24 + 24 unequal charges on the sphere S³ with the Yukawa repulsion exp(−2r)/r

48 classical particles lie on the unit sphere in ℝ⁴: 24 of kind A with charge q = 1 and 24 of kind B with charge q = 2. A pair at chord distance r has the energy qq′ times exp(−2r)/r. Enclose the lowest total energy E₀.

Bounds are rounded outwards (lower ones down, upper ones up). Unless stated otherwise, gaps come from the printed bounds.

Write exp(−2r)/r as f(t), with t = x·y = 1 − r²/2. The zonal polynomials of S³ are P₁ = t, P₂ = (4t² − 1)/3, P₃ = 2t³ − t, P₄ = (16t⁴ − 12t² + 1)/5, … By the addition theorem, Σ_ij z_i z_j P_k(t_ij) ≥ 0 for any weights z.

First take z = q. Then any h = Σ c_k P_k ≤ f with c₁, c₂, … ≥ 0 gives E₀ ≥ [5184c₀ − 120h(1)]/2, as Σq = 72 and Σq² = 120. That is the Delsarte–Yudin problem for M = 216/5 ≈ 43.2 equal particles. If their low multipoles vanished, a particle's partners would have Σ t^j = M⟨t^j⟩ − 1, with the uniform average ⟨t^j⟩, that is −1, 9.8, −1, 4.4, −1, 2.375, … The best h of degree m touches f at the nodes t of their Gauss or Radau rule, with weights w, and proves 60 Σ w f. The table skips some m, and uses the unrounded t and w.
m | t (w) | f(t) | lower bound
1 | −0.024 (42.2) | 0.03995 | 101.1
2 | −1 (8.25), 0.214 (33.95) | 0.009158, 0.06492 | 136.7
3 | −0.521 (20.42), 0.442 (21.78) | 0.01752, 0.1145 | 171.1
4 | −1 (2.84), −0.313 (22.62), 0.533 (16.74) | 0.009158, 0.02415, 0.1496 | 184.5
5 | −0.731 (9.57), −0.078 (20.11), 0.604 (12.52) | 0.01300, 0.03615, 0.1892 | 193.23
7 | −0.905 (2.58), −0.534 (11.79), 0.050 (17.1), 0.632 (10.73) | 0.01033, 0.01719, 0.04603, 0.2094 | 195.82

A single h touches f at the same t for all pairs, whatever their charges. Instead give pairs of the kinds a and b their own h_ab = c_ab + Σ G_k[a, b] P_k ≤ f. If the matrices G_k are positive semidefinite, each multipole term T_k = ½ Σ_ij q_i q_j G_k[a_i, a_j] P_k(t_ij) is nonnegative, and E is a constant plus Σ_pairs qq′(f − h_ab) + Σ T_k. A certificate of degree 4, checked in interval arithmetic, is
h_AA = 0.08585 + 0.1871 P₁ + 0.1852 P₂ + 0.137 P₃ + 0.0622 P₄
h_AB = 0.08515 + 0.1789 P₁ + 0.1731 P₂ + 0.12 P₃ + 0.0498 P₄
h_BB = 0.08405 + 0.1711 P₁ + 0.1618 P₂ + 0.1055 P₃ + 0.0399 P₄
The G_k pass an exact positivity test, with determinants 7.6×10⁻⁶, 1.8×10⁻⁶, 5.4×10⁻⁵, 1.7×10⁻⁶. The constant is qq′c_ab for each pair, less ½q² Σ_k G_k[a, a] for each particle:
E₀ ≥ 276 × 0.08585 + 1152 × 0.08515 + 1104 × 0.08405 − 12 × 0.5715 − 48 × 0.4783 = 184.7622.

Semidefinite programs give the best certificates. The middle columns are the dual optimum's nearest shell with at least 0.05 partners, as t (partners), and are uncertified.
degree | A around A | A around B | B around B | lower bound | seconds
1 | −0.005 (23) | −0.019 (24) | −0.033 (23) | 101.1 | 0.07
2 | 0.242 (19.12) | 0.221 (18.92) | 0.199 (18.74) | 136.8 | 0.1
4 | 0.586 (11.17) | 0.545 (8.01) | 0.503 (10.21) | 184.9 | 0.2
6 | 0.714 (6.22) | 0.648 (5.14) | 0.579 (7.38) | 196.56 | 0.3
8 | 0.732 (4.31) | 0.661 (5.56) | 0.58 (6.73) | 197.357 | 0.4
13 | 0.731 (3.99) | 0.663 (5.69) | 0.588 (6.26) | 197.538 | 0.7
22 | 0.732 (3.49) | 0.663 (6.07) | 0.588 (5.98) | 197.539 | 1.3

The best of 800 numerical descents has its nearest pairs in these ranges (up to four in a row).
pairs | t (partners) | energy of all such pairs
A around A | 0.8 to 0.56 (3.83), 0.46 to −0.66 (17.42), −0.72 to −0.96 (1.75) | 22.921
A around B | 0.73 to 0.52 (5.75), 0.45 to −0.99 (18.25) | 97.930
B around B | 0.65 to 0.49 (6), 0.42 (0.17), 0.33 to −0.78 (16.08), −0.86 to −1 (0.75) | 77.246
So 197.539 ≤ E₀ ≤ 198.097. Relative to the correlation energy (the 116.4 saved over random positions), the gap is 2.0% with a single h of degree 7, and with matrices 83% at degree 1, 53% at 2, 11% at 4, 1.3% at 6, 0.64% at 8, 0.48% at 13 and 0.48% at 22.

From unrounded values, the last gap comes from f − h on AB pairs (23%), f − h on BB pairs (14%), T₇ (13%), f − h on AA pairs (11%) and other terms, each no larger (39% in all). In the degree-22 certificate, the top eigenvectors of G₁, G₂, …, times the charges, weight a B 1.85, 1.76, 1.63, 1.45, 1.22, 0.9, 0.45, −0.3 times as much as an A, against the charge ratio 2.